Density-matrix bounds for HBeBH₂ as B–Be–H1 bends, (6e, 9o)

The model geometry is planar C2v, with these bond lengths in Å: Be–B 1.89; Be–H1 1.35; B–H2, B–H3 1.21. Angles: B–Be–H1 180°, H2–B–Be 123°. From there the angle B–Be–H1 is set to θ = 120°, 135°, 150°, 165° and 180°, the two arms turning rigidly in the molecular plane, so that the dihedral H2–B–Be–H1 is 180°. At each point H is the Coulomb Hamiltonian of 6 electrons in the 9 natural orbitals of a ¹A′ CASSCF/cc-pVDZ solution, with 3 inner orbitals (3 a′) kept full. This finite model is defined by its integrals in double precision, and its lower bounds say nothing about the continuum.

Orbitals at 165° (Cs labels; main atomic weights; outer means beyond the valence shells):
1 (a′): σ(B–H3); H3 1s 49%, B 2p 35%
2 (a′): σ(Be–H1); H1 1s 69%, Be 2s 24%
3 (a′): σ(Be–B); B 2p 48%, B 2s 23%
4 (a″): π(Be–B); B 2p 55%, Be 2p 25%, non-valence 20%
5 (a′): σ*(Be–B, Be–H, B–H); Be 2s 30%, H3 1s 20%, B 2s 17%
6 (a′): σ*(Be–B, Be–H, B–H); B 2p 28%, H3 1s 25%, Be 2s 22%
7 (a′): σ*(Be–B, Be–H1); Be 2p 68%, B 2p 11%, non-valence 13%
8 (a″), 9 (a′): partly outer

E(θ) is H's lowest singlet eigenvalue, in millihartree (mEh) from −40.998 hartree. The correlation energy will mean its depth below the restricted Hartree–Fock solution of H that is reached from Φ, the closed-shell determinant of these orbitals with most weight in that state. How do the lower bounds hold up along this path, and do MP2 or coupled cluster fall below them?

Energy bounds are rounded outwards (lower ones down, upper ones up), and MP2, CCSD and CCSD(T) energies towards E. The bounds' gaps, and the percentages that follow, come from the printed numbers.

⟨H⟩ is linear in the one- and two-electron density matrices (the moments), so its minimum under conditions that every state obeys is a lower bound, here certified in interval arithmetic. The minimizing moments are called the optimum. With annihilators a, occupations n = a†a and their total N, ⟨B†B⟩ ≥ 0 for any linear combination B of monomials aa (D), a†a† (Q) or a†a (G). For aaa (T1) or a†aa (T2), the three-electron terms cancel in ⟨B†B + BB†⟩ ≥ 0. The moments are spin-invariant, and obey the sum rules ⟨X(N − 6)⟩ = ⟨XS_z⟩ = 0 for X = 1 or a†a.

Full CI gives the trial state Ψ (¹A′), which is numerically exact, so the gaps below are the lower bounds' own slack.
θ | natural occupations | weight of Φ | correlation energy | E ≤
120° | 1.98 1.97 1.94 0.03 0.03 0.02 0.01 0.01 0.01 | 0.94 | 65.9 | −34.903
135° | 1.98 1.97 1.94 0.03 0.02 0.02 0.01 0.01 0.01 | 0.95 | 64.4 | −48.538
150° | 1.98 1.97 1.94 0.03 0.02 0.02 0.01 0.01 0.01 | 0.95 | 63.5 | −57.847
165° | 1.98 1.97 1.94 0.03 0.02 0.02 0.01 0.01 0.01 | 0.95 | 62.9 | −63.296
180° | 1.98 1.97 1.94 0.03 0.02 0.02 0.01 0.01 0.01 | 0.95 | 62.8 | −65.122

Lower bounds, with each gap as a share of the correlation energy:
θ | DQ | DQG | DQG+T1 | DQG+T1+T2
120° | −132.1 (147%) | −39.29 (6.7%) | −37.56 (4.0%) | −34.966 (0.096%)
135° | −137.2 (138%) | −52.35 (5.9%) | −50.84 (3.6%) | −48.589 (0.079%)
150° | −142.6 (133%) | −61.33 (5.5%) | −59.95 (3.3%) | −57.892 (0.071%)
165° | −147.1 (133%) | −66.61 (5.3%) | −65.297 (3.2%) | −63.339 (0.068%)
180° | −149.3 (134%) | −68.39 (5.2%) | −67.110 (3.2%) | −65.163 (0.065%)
mean seconds | 0.6 | 0.9 | 2.0 | 18

Next is the DQG optimum, uncertified. An eigenvalue is the least value of a condition's mean square over B with coefficients of norm 1 (– if above −10⁻⁵).
θ | DQG gap | largest difference from Ψ's occupations | T1 eigenvalue | T2 eigenvalue | gap closed by T1
120° | 4.387 | 0.0056 | −0.0046 | −0.0067 | 39%
135° | 3.812 | 0.0048 | −0.0044 | −0.0070 | 40%
150° | 3.483 | 0.0043 | −0.0038 | −0.0072 | 40%
165° | 3.314 | 0.0041 | −0.0034 | −0.0073 | 40%
180° | 3.268 | 0.0041 | −0.0036 | −0.0073 | 39%

At 120°, where the DQG gap is largest in mEh, Ψ has the leading weights |222000000⟩ 0.943, |220200000⟩ 0.016, |202011000⟩ 0.0048 (digits are occupations of that point's natural orbitals, in order). The DQG optimum violates T2, for example on orbitals 1 [σ(B–H3)], 2 [σ(Be–H1)] and 3 [σ(Be–B)]. Take B₁ = a†₁↓a₂↑a₁↑ and B₂ = a†₁↓a₃↑a₁↑ (braces are anticommutators).
rounded mean of | Ψ | DQG
{B₁†, B₁} = n₁↑(1−n₁↓)n₂↑ + (1−n₁↑)n₁↓(1−n₂↑) = n₁↓ − n₁↑n₁↓ + n₁↑n₂↑ − n₁↓n₂↑ | 0.0009 | 0.0012
{B₂†, B₂} = n₁↑(1−n₁↓)n₃↑ + (1−n₁↑)n₁↓(1−n₃↑) | 0.0007 | −0.0002
{B₁†, B₂} = [n₁↑(1−n₁↓) − (1−n₁↑)n₁↓]a†₂↑a₃↑ = (n₁↑ − n₁↓)a†₂↑a₃↑ | 0.0000 | −0.0014
The last column's −0.0002 for B₂ is already impossible, and the cross term makes it worse. For B = B₁ + B₂, ⟨B†B + BB†⟩ = 0.0012 − 0.0002 − 2×0.0014 = −0.0018, against 0.0016 in Ψ. Alone, this 2×2 block gives E ≥ −39.27, closing 0.5% of the gap.

That optimum also violates T1, for example on orbitals 1 [σ(B–H3)], 3 [σ(Be–B)], 5 [σ*(Be–B, Be–H1)], 6 [σ*(Be–H1, B–H3)] and 7 [σ*(Be–B, B–H3)]. Take B₁ = a₅↓a₃↑a₁↑, B₂ = a₆↓a₃↑a₁↑ and B₃ = a₇↓a₃↑a₁↑.
rounded mean of | Ψ | DQG
{B₁†, B₁} = n₁↑n₃↑n₅↓ + (1−n₁↑)(1−n₃↑)(1−n₅↓) = 1 − n₁↑ − n₃↑ − n₅↓ + n₁↑n₃↑ + n₁↑n₅↓ + n₃↑n₅↓ | 0.00567 | 0.00648
{B₂†, B₂} = n₁↑n₃↑n₆↓ + (1−n₁↑)(1−n₃↑)(1−n₆↓) | 0.00640 | 0.00483
{B₃†, B₃} = n₁↑n₃↑n₇↓ + (1−n₁↑)(1−n₃↑)(1−n₇↓) | 0.00120 | 0.00368
{B₁†, B₂} = [n₁↑n₃↑ − (1−n₁↑)(1−n₃↑)]a†₅↓a₆↓ = −(1 − n₁↑ − n₃↑)a†₅↓a₆↓ | 0.00516 | 0.00535
{B₁†, B₃} = [n₁↑n₃↑ − (1−n₁↑)(1−n₃↑)]a†₅↓a₇↓ = −(1 − n₁↑ − n₃↑)a†₅↓a₇↓ | 0.00132 | 0.00015
{B₂†, B₃} = [n₁↑n₃↑ − (1−n₁↑)(1−n₃↑)]a†₆↓a₇↓ = −(1 − n₁↑ − n₃↑)a†₆↓a₇↓ | 0.00172 | 0.00230
For B = 2B₁ − 2B₂ + B₃, the last column gives ⟨B†B + BB†⟩ = 4×0.00648 + 4×0.00483 + 0.00368 − 8×0.00535 + 4×0.00015 − 4×0.00230 = −0.00248, against 0.00660 in Ψ. Alone, this 3×3 block gains next to nothing.

At 165°, Ψ has the leading weights |222000000⟩ 0.949, |220200000⟩ 0.016, |202000020⟩ 0.0039. The DQG optimum violates T2, for example on orbitals 1 [σ(B–H3)] and 3 [σ(Be–B)]. Take B₁ = a†₃↓a₃↑a₁↑ and B₂ = a†₁↓a₃↑a₁↑.
rounded mean of | Ψ | DQG
{B₁†, B₁} = n₁↑n₃↑(1−n₃↓) + (1−n₁↑)(1−n₃↑)n₃↓ = n₃↓ + n₁↑n₃↑ − n₁↑n₃↓ − n₃↑n₃↓ | 0.0011 | 0.0014
{B₂†, B₂} = n₁↑(1−n₁↓)n₃↑ + (1−n₁↑)n₁↓(1−n₃↑) | 0.0006 | −0.0001
{B₁†, B₂} = −[n₁↑n₃↑ − (1−n₁↑)(1−n₃↑)]a†₁↓a₃↓ = (1 − n₁↑ − n₃↑)a†₁↓a₃↓ | 0.0000 | 0.0013
The last column's −0.0001 for B₂ is already impossible, and the cross term makes it worse. For B = B₁ − B₂, ⟨B†B + BB†⟩ = 0.0014 − 0.0001 − 2×0.0013 = −0.0013, against 0.0017 in Ψ. Alone, this 2×2 block gives E ≥ −66.56, closing 1.5% of the gap.

That optimum also violates T1, for example on orbitals 1 [σ(B–H3)], 3 [σ(Be–B)] and 5, 6 [σ*(Be–B, Be–H, B–H)]. Take B₁ = a₅↓a₃↑a₁↑ and B₂ = a₆↓a₃↑a₁↑.
rounded mean of | Ψ | DQG
{B₁†, B₁} = n₁↑n₃↑n₅↓ + (1−n₁↑)(1−n₃↑)(1−n₅↓) = 1 − n₁↑ − n₃↑ − n₅↓ + n₁↑n₃↑ + n₁↑n₅↓ + n₃↑n₅↓ | 0.0040 | 0.0036
{B₂†, B₂} = n₁↑n₃↑n₆↓ + (1−n₁↑)(1−n₃↑)(1−n₆↓) | 0.0040 | 0.0028
{B₁†, B₂} = [n₁↑n₃↑ − (1−n₁↑)(1−n₃↑)]a†₅↓a₆↓ = −(1 − n₁↑ − n₃↑)a†₅↓a₆↓ | −0.0036 | −0.0036
In the last column the cross term's size exceeds the Cauchy–Schwarz limit √(0.0036×0.0028) = 0.0032. For B = B₁ + B₂, ⟨B†B + BB†⟩ = 0.0036 + 0.0028 − 2×0.0036 = −0.0008, against 0.0008 in Ψ. Alone, this 2×2 block gains next to nothing.

At 180°, Ψ has the leading weights |222000000⟩ 0.949, |220200000⟩ 0.016, |202000020⟩ 0.0039. The DQG optimum violates T2, for example on orbitals 1 [σ(B–H3)] and 3 [σ(Be–B)]. Take B₁ = a†₃↓a₃↑a₁↑ and B₂ = a†₁↓a₃↑a₁↑.
rounded mean of | Ψ | DQG
{B₁†, B₁} = n₁↑n₃↑(1−n₃↓) + (1−n₁↑)(1−n₃↑)n₃↓ = n₃↓ + n₁↑n₃↑ − n₁↑n₃↓ − n₃↑n₃↓ | 0.0011 | 0.0013
{B₂†, B₂} = n₁↑(1−n₁↓)n₃↑ + (1−n₁↑)n₁↓(1−n₃↑) | 0.0006 | −0.0001
{B₁†, B₂} = −[n₁↑n₃↑ − (1−n₁↑)(1−n₃↑)]a†₁↓a₃↓ = (1 − n₁↑ − n₃↑)a†₁↓a₃↓ | 0.0000 | −0.0014
The last column's −0.0001 for B₂ is already impossible, and the cross term makes it worse. For B = B₁ + B₂, ⟨B†B + BB†⟩ = 0.0013 − 0.0001 − 2×0.0014 = −0.0016, against 0.0017 in Ψ. Alone, this 2×2 block, the better of two tried, gives E ≥ −68.34, closing 1.5% of the gap.

MP2, CCSD (iterated from the CISD amplitudes) and CCSD(T) are floating-point values for the same H, on the restricted Hartree–Fock solution that Φ relaxes to.
θ | HOMO–LUMO gap (hartree) | MP2 | CCSD | CCSD(T)
120° | 0.56 | −12.4 | −34.710 | −34.834
135° | 0.57 | −26.6 | −48.369 | −48.476
150° | 0.58 | −36.3 | −57.690 | −57.788
165° | 0.58 | −42.0 | −63.145 | −63.239
180° | 0.58 | −43.9 | −64.974 | −65.065
All the values shown lie above the upper bounds, and so above E.

One point's lower bound and another's upper bound enclose E(120°) − E(180°), which the trial energies put at 30.219.
conditions | at least | at most | width over that
DQG | −39.29 − (−65.122) = 25.832 | −34.903 − (−68.39) = 33.487 | 25%
DQG+T1 | −37.56 − (−65.122) = 27.562 | −34.903 − (−67.110) = 32.207 | 15%
DQG+T1+T2 | −34.966 − (−65.122) = 30.156 | −34.903 − (−65.163) = 30.26 | 0.34%
DQG+T1+T2 proves that 180° is the lowest of these points in this orbital space, whereas DQG+T1 cannot rule out 165°.